A particle in a polyomino of 16 squares with two partitions

A B C D
E F G H
I J K L
M N O P

A to P are unit squares. Walls of zero thickness stand between C and D and between E and I. Bound the lowest eigenvalue λ of the continuum −∇² in the lettered region, with ψ = 0 on its walls. Which shared edges matter most to the lower bound?

Bounds are rounded outwards (lower ones down, upper ones up). Gaps and losses come from the printed bounds.

Enlarging the region lowers λ, so the enclosing 4×4 box gives λ ≥ π²(1/16 + 1/16) ≥ 1.233. Rounding it into a disc of the same area 16 also lowers it (Faber–Krahn), so λ ≥ 2.4048²π/16 ≥ 1.135. Along a wall-to-wall chord of length ℓ, the kinetic energy is at least π²/ℓ² per unit probability. Summed over the axis-parallel chords through a point, 1/ℓ² is 1/16 + 1/16 = 1/8 in F, G, H, J, K, L, N, O and P; 1/16 + 1/9 = 25/144 in B and C; 1/16 + 1/4 = 5/16 in E, I and M; 1/9 + 1/4 = 13/36 in A; 1/16 + 1 = 17/16 in D. So λ ≥ π²/8 ≥ 1.233.

The inscribed 3×3 rectangle FGHJKLNOP gives λ ≤ 2π²/9 ≤ 2.194. A better trial state mixes the normalized ground states of four rectangles, each extended by zero: u₁ on FGHJKLNOP (3×3, level 2.194), u₂ on BCFGJKNO (2×4, level 3.085), u₃ on IJKLMNOP (4×2, level 3.085) and u₄ on ABCEFG (3×2, level 3.565). Where they overlap, (∫uᵢuⱼ, ∫∇uᵢ·∇uⱼ) is (0.722, 1.24) for u₁u₂ and u₁u₃; (0.113, −0.384) for u₁u₄; (0.509, 0.629) for u₂u₃; (0.486, 0.834) for u₂u₄. These are rounded to the safe side, and ψ = 5u₁ + u₂ + u₃ + 2u₄ has ∫ψ² ≥ 50.662 and ∫|∇ψ|² ≤ 96.994, so λ ≤ 1.915.

Hersch's method gives each shared edge its own number p, and adds p∫ψ² over that edge to the energy on one side and −p∫ψ² on the other, which changes nothing in total. Each square then separates into intervals with these Robin coefficients at their ends (∞ at walls), and λ is at least the lowest square's level. The table gives each interval's two coefficients and its ground state, with rounded constants and coordinates measured within the square, and adds up the exact levels, each rounded down.

square | x ends: ground state | y ends: ground state | level ≥
A | (∞, −0.8): sin(0.759x) | (−0.7, ∞): sin(0.921(1−y)) | 0.576 + 0.847 = 1.423
B | (0.8, 0): cos(0.791(1−x)) | (−0.7, ∞): sin(0.921(1−y)) | 0.625 + 0.847 = 1.472
C | (0, ∞): cos(πx/2) | (−1.3, ∞): sinh(0.978(1−y)) | 2.467 − 0.956 = 1.511
D | (∞, ∞): sin(πx) | (−2.9, ∞): sinh(2.88(1−y)) | 9.869 − 8.306 = 1.563
E | (∞, −1.6): sinh(1.43x) | (∞, 0.7): sin(1.92y) | −2.031 + 3.687 = 1.656
F | (1.6, 0): cos(1.01(1−x)) | (−0.1, 0.7): cos(0.663y + 0.15) | 1.016 + 0.439 = 1.455
G | (0, 0.9): cos(0.827x) | (−0.1, 1.3): cos(0.868y + 0.11) | 0.684 + 0.752 = 1.436
H | (−0.9, ∞): sin(0.542(1−x)) | (−0.1, 2.9): sin(1.11(1−y) + 0.37) | 0.294 + 1.241 = 1.535
I | (∞, −1.6): sinh(1.43x) | (0.6, ∞): sin(1.88(1−y)) | −2.031 + 3.533 = 1.502
J | (1.6, −0.1): sin(0.935x + 0.53) | (0.6, 0.1): cos(0.782y − 0.65) | 0.874 + 0.611 = 1.485
K | (0.1, 0.7): cos(0.825x − 0.12) | (0.8, 0.1): cos(0.863y − 0.75) | 0.679 + 0.744 = 1.423
L | (−0.7, ∞): sin(0.921(1−x)) | (0.7, 0.1): cos(0.825y − 0.70) | 0.847 + 0.679 = 1.526
M | (∞, −0.8): sin(0.759x) | (∞, −0.6): sin(1.05y) | 0.576 + 1.108 = 1.684
N | (0.8, −0.2): cos(0.604x − 0.92) | (∞, −0.6): sin(1.05y) | 0.365 + 1.108 = 1.473
O | (0.2, 0.8): cos(0.926x − 0.21) | (∞, −0.8): sin(0.759y) | 0.856 + 0.576 = 1.432
P | (−0.8, ∞): sin(0.759(1−x)) | (∞, −0.7): sin(0.921y) | 0.576 + 0.847 = 1.423

Hence λ ≥ 1.423, set by A, K and P. Subdividing tightens this. Each row below uses the optimal p on its grid for the lower bound, and Rayleigh–Ritz with piecewise biquadratic functions for the upper one. Graded parts grow as 1:3:5:… from both ends.

parts per side | numbers p | functions | lower | upper | gap/upper | time
1 | 22 | 45 | 1.465 | 1.637 | 11% | 8 ms
2 equal | 108 | 217 | 1.509 | 1.611 | 6.3% | 30 ms
4 equal | 472 | 945 | 1.542 | 1.599 | 3.6% | 50 ms
8 equal | 1968 | 3937 | 1.562 | 1.593 | 1.9% | 0.2 s
8 graded | 1968 | 3937 | 1.575 | 1.589 | 0.88% | 0.2 s
16 graded | 8032 | 16065 | 1.5827 | 1.5869 | 0.26% | 0.9 s

The certificate's 1.423 closes 54% of the gap between the chords' 1.233 and the upper bound 1.5869.

The undivided squares give 1.465 with optimal p. Here one edge at a time is held at p = 0, a plain Neumann cut, and the others are re-optimized.

edge | size of its best p | λ ≥ | loss
I–J | 1.64 | 1.279 | 0.186
E–F | 1.66 | 1.285 | 0.180
C–G | 1.32 | 1.311 | 0.154
G–H | 0.90 | 1.357 | 0.108
K–L | 0.75 | 1.360 | 0.105
K–O | 0.75 | 1.361 | 0.104
D–H | 2.92 | 1.404 | 0.061
J–N | 0.64 | 1.405 | 0.060
B–F | 0.69 | 1.407 | 0.058
L–P or O–P | 0.74 | 1.444 | 0.021
M–N | 0.80 | 1.448 | 0.017
A–B | 0.76 | 1.451 | 0.014
A–E | 0.73 | 1.453 | 0.012
I–M | 0.68 | 1.454 | 0.011

No other edge costs more than the last row. The largest p, 2.92 at D–H, isn't the most needed: its two squares hold 3.3% of the best trial state, and those of I–J hold 17%.